The saturation field of a Heisenberg magnet on the infinite trellis lattice

Site i has spin sᵢ and spin vector Sᵢ (ħ = 1), for which its name also stands. Letters name the sites of a cell, subscripts give the cell's coordinates, and H is the sum of h over all translations. When −BΣᵢ Sᵢᶻ is added, the fully polarized state is a ground state exactly when B ≥ B*. Enclose B* for
  (a) h = 3a₀₀·a₁₀ + 3b₀₀·b₁₀ + a₀₀·b₀₀ + 3a₀₁·b₀₀ + 3a₁₁·b₀₀, with all spins 1
  (b) h = a₀₀·a₁₀ + b₀₀·b₁₀ + a₀₀·b₀₀ + a₀₁·b₀₀ + a₁₁·b₀₀, with all spins 1/2
  (c) h = a₀₀·a₁₀ + b₀₀·b₁₀ + 3a₀₀·b₀₀ + 3a₀₁·b₀₀ + 3a₁₁·b₀₀, with all spins 1/2
  (d) h = 2a₀₀·a₁₀ + 2b₀₀·b₁₀ + 3a₀₀·b₀₀ + 3a₀₁·b₀₀ + 3a₁₁·b₀₀, with all spins 1

Bounds are rounded outwards (lower ones down, upper ones up). Percentages come from the rounded numbers as printed.

(a) Put nᵢ = sᵢ − Sᵢᶻ ≥ 0 and let J be the couplings. Counted from the polarized state, the energy is Σ Jnᵢnⱼ + Σ (B − Σⱼ Jsⱼ)nᵢ plus the transverse exchange. With |A|² = A†A, that exchange is the cross part of W/2, where
  W = |a₀₀⁺ + b₀₀⁺|² + (3/4)|2b₀₀⁺ + 2b₁₀⁺ + a₁₁⁺|² + (3/4)|b₀₀⁺ + 2a₀₁⁺ + 2a₁₁⁺|² + translates.
The rest of W is Σ κᵢSᵢ⁻Sᵢ⁺, and Sᵢ⁻Sᵢ⁺ = nᵢ(2sᵢ + 1 − nᵢ) ≤ 2sᵢnᵢ. Both W and Σ Jnᵢnⱼ are nonnegative and can be dropped. So no number of flips lowers the energy once B ≥ Σⱼ Jsⱼ + κᵢsᵢ at every site:
site | Σⱼ Jsⱼ | κᵢ | field
a | 13 | 1 + 3/4 + 3 + 3 = 31/4 | 83/4
b | 13 | 1 + 3 + 3 + 3/4 = 31/4 | 83/4
So B* ≤ 83/4.

One magnon, made by Σ uᵢSᵢ⁻, lowers the energy if B < Σ Jsᵢsⱼ(uᵢ − uⱼ)²/Σ sᵢuᵢ². With u = (1, −1), changing sign from cell to cell along x,
  B* ≥ [10·2²]/[2·1²] = 20.

Hence 20 ≤ B* ≤ 20.75, a gap of 3.8% of the lower bound.

(b) Now
  W = |a₀₀⁺ + b₀₀⁺|² + (1/4)|2b₀₀⁺ + 2b₁₀⁺ + a₁₁⁺|² + (1/4)|b₀₀⁺ + 2a₀₁⁺ + 2a₁₁⁺|² + translates.
It is enough that B reach these fields:
site | Σⱼ Jsⱼ | κᵢ | field
a | 5/2 | 1 + 1/4 + 1 + 1 = 13/4 | 33/8
b | 5/2 | 1 + 1 + 1 + 1/4 = 13/4 | 33/8
So B* ≤ 33/8.

With u = (1, −1), changing sign from cell to cell along x,
  B* ≥ [2²]/[1²] = 4.

Hence 4 ≤ B* ≤ 4.125, a gap of 3.1% of the lower bound.

(c) Now
  W = 3|a₀₀⁺ + b₀₀⁺|² + (1/4)|2b₀₀⁺ + 2b₁₀⁺ + 3a₁₁⁺|² + (1/4)|3b₀₀⁺ + 2a₀₁⁺ + 2a₁₁⁺|² + translates.
It is enough that B reach these fields:
site | Σⱼ Jsⱼ | κᵢ | field
a | 11/2 | 3 + 9/4 + 1 + 1 = 29/4 | 73/8
b | 11/2 | 3 + 1 + 1 + 9/4 = 29/4 | 73/8
So B* ≤ 73/8.

With u = (1, −1) in every cell,
  B* ≥ [(9/4)·2²]/[1²] = 9.

Hence 9 ≤ B* ≤ 9.125, a gap of 1.4% of the lower bound.

(d) Now
  W = 3|a₀₀⁺ + b₀₀⁺|² + (1/2)|b₀₀⁺ + b₁₀⁺ + a₁₁⁺|² + (1/6)|3b₀₀⁺ + 3b₁₀⁺ + 2a₁₁⁺|² + (1/2)|b₀₀⁺ + a₀₁⁺ + a₁₁⁺|² + (1/6)|2b₀₀⁺ + 3a₀₁⁺ + 3a₁₁⁺|² + translates.
It is enough that B reach these fields:
site | Σⱼ Jsⱼ | κᵢ | field
a | 13 | 3 + 1/2 + 2/3 + 1/2 + 1/2 + 3/2 + 3/2 = 49/6 | 127/6
b | 13 | 3 + 1/2 + 1/2 + 3/2 + 3/2 + 1/2 + 2/3 = 49/6 | 127/6
So B* ≤ 127/6.

With u = (1, −1), changing sign from cell to cell along x,
  B* ≥ [10·2²]/[2·1²] = 20.

Hence 20 ≤ B* ≤ 21.1667, a gap of 5.8% of the lower bound.